Which solvable potential comes closest to a sum of two powers?

In the continuum in three dimensions, H = −∇² + V(r) (ħ = 1, mass ½), with V(r) = r^(5/2) + 15r. With n radial nodes, bound the levels (n = 0, ℓ = 0), (n = 0, ℓ = 1), (n = 0, ℓ = 2) and (n = 2, ℓ = 0) by pointwise comparison with solvable potentials. Errors, in brackets, are relative to the kinetic energy.

Bounds are rounded outwards (lower ones down, upper ones up). Errors and the gap come from the printed numbers.

Let U be V plus the centrifugal term. If U − W ≥ c everywhere, min–max puts each level above c plus W's level, and U − W ≤ c puts it below. Each c is proved in interval arithmetic, for rounded parameters. Only some of the forms tried are listed. On each side the last is the best, leaving aside any that barely improves on a simpler one. Errors are measured from the middle of the node count's interval.

For n = 0, ℓ = 0, U = r^(5/2) + 15r, and a validated node count gives 14.641 < E < 14.642, with a kinetic energy near 5.08.
- The pseudoharmonic form, W = s(s − 1)/r² + b²r², has the level b(4n + 2s + 1). With s = 0.72 and b = 2.14: W = −0.2016/r² + 4.5796r² and U − W ≥ 6.357, tightest at r ≈ 0.32. Adding 2.14·2.44 ≈ 5.222 gives E ≥ 11.57 (60%).
- The Coulomb form, W = s(s − 1)/r² − b/r, has the level −b²/(2n + 2s)². With s = 1 and b = 3.98: W = −3.98/r and U − W ≥ 15.636, tightest at r ≈ 0.50. Adding −(3.98/2)² ≈ −3.960 gives E ≥ 11.67 (58%).
- The Pöschl–Teller form, W = α²s(s − 1)/sinh²(αr) − α²b(b + 1) sech²(αr), has the level −α²(b − s − 2n)² if b > s + 2n. With α = 0.88, s = 0.95 and b = 5.23: W = −0.036784/sinh²(0.88r) − 25.23219776 sech²(0.88r) and U − W ≥ 28.562, tightest at r ≈ 0.25 and 0.85. Adding −(0.88·4.28)² ≈ −14.186 gives E ≥ 14.37 (5.3%).
- From below, the search found no gain from moving s away from 1 in the Coulomb form.
- The trigonometric Rosen–Morse form, W = s(s − 1)α²/sin²(αr) − bα cot(αr), has the level −b²/(2n + 2s)² + α²(n + s)² inside a wall at π/α. With α = 1.9, s = 1.37 and b = 4.37: W = 1.829909/sin²(1.9r) − 8.303 cot(1.9r) and U − W ≤ 11.24, tightest at r ≈ 0.28 and 0.90. Adding 2.603² − (4.37/2.74)² ≈ 4.232 gives E ≤ 15.48 (17%).
The gap is 22%. This is how far the two best curves lie from U:
r | 0.16 | 0.33 | 0.58 | 0.89 | 1.2
probability inside r | 2% | 15% | 50% | 85% | 97%
Pöschl–Teller, below | 0.43 | 0.09 | 0.18 | 0.01 | 0.76
trigonometric Rosen–Morse, above | 2.79 | 0.08 | 0.38 | 0.002 | 1.97

For n = 0, ℓ = 1, U = r^(5/2) + 15r + 2/r², and a validated node count gives 21.345 < E < 21.346, with a kinetic energy near 7.54.
- Pseudoharmonic, with s = 1.4 and b = 2.12: W = 0.56/r² + 4.4944r² and U − W ≥ 11.6, tightest at r ≈ 0.65. Adding 2.12·3.8 ≈ 8.056 gives E ≥ 19.65 (22%).
- Pöschl–Teller, with α = 0.55, s = 1.91 and b = 11.3: W = 0.52577525/sinh²(0.55r) − 42.044475 sech²(0.55r) and U − W ≥ 47.897, tightest at r ≈ 1.2. Adding −(0.55·9.39)² ≈ −26.672 gives E ≥ 21.22 (1.7%).
- Trigonometric Rosen–Morse, with α = 1.3, s = 2.55 and b = 9.94: W = 6.679725/sin²(1.3r) − 12.922 cot(1.3r) and U − W ≤ 14.445, tightest at r ≈ 0.52 and 1.1. Adding 3.315² − (9.94/5.1)² ≈ 7.191 gives E ≤ 21.64 (3.9%).

For n = 0, ℓ = 2, U = r^(5/2) + 15r + 6/r², and a validated node count gives 27.3391 < E < 27.3392, with a kinetic energy near 9.81.
- Pseudoharmonic, with s = 2.2 and b = 2.11: W = 2.64/r² + 4.4521r² and U − W ≥ 14.81, tightest at r ≈ 0.90. Adding 2.11·5.4 ≈ 11.394 gives E ≥ 26.20 (12%).
- Pöschl–Teller, with α = 0.4, s = 2.85 and b = 19.1: W = 0.8436/sinh²(0.4r) − 61.4256 sech²(0.4r) and U − W ≥ 69.519, tightest at r ≈ 0.74. Adding −(0.4·16.25)² ≈ −42.2500 gives E ≥ 27.269 (0.72%).
- Trigonometric Rosen–Morse, with α = 1, s = 3.84 and b = 18: W = 10.9056/sin²(r) − 18 cot(r) and U − W ≤ 18.257, tightest at r ≈ 0.74 and 1.4. Adding 3.84² − (18/7.68)² ≈ 9.252 gives E ≤ 27.51 (1.7%).

For n = 2, ℓ = 0, U = r^(5/2) + 15r, and a validated node count gives 36.813 < E < 36.814, with a kinetic energy near 13.7.
- Pseudoharmonic, with s = 0.72 and b = 2.14: W = −0.2016/r² + 4.5796r² and U − W ≥ 6.35, tightest at r ≈ 0.32 and 9.0. Adding 2.14·10.44 ≈ 22.34 gives E ≥ 28.6 (60%).
- Pöschl–Teller, with α = 0.45, s = 0.94 and b = 16.9: W = −0.011421/sinh²(0.45r) − 61.258275 sech²(0.45r) and U − W ≥ 65.131, tightest at r ≈ 0.23 and 1.7. Adding −(0.45·11.96)² ≈ −28.966 gives E ≥ 36.16 (4.8%).
- Trigonometric Rosen–Morse, with α = 1.1, s = 1.94 and b = 12.2: W = 2.206556/sin²(1.1r) − 13.42 cot(1.1r) and U − W ≤ 22.93, tightest at r ≈ 0.33 and 1.8. Adding 4.334² − (12.2/7.88)² ≈ 16.39 gives E ≤ 39.4 (19%).

By these comparisons, the step from (n = 0, ℓ = 2) up to (n = 2, ℓ = 0) is between 8.6 and 12.2, which proves their order.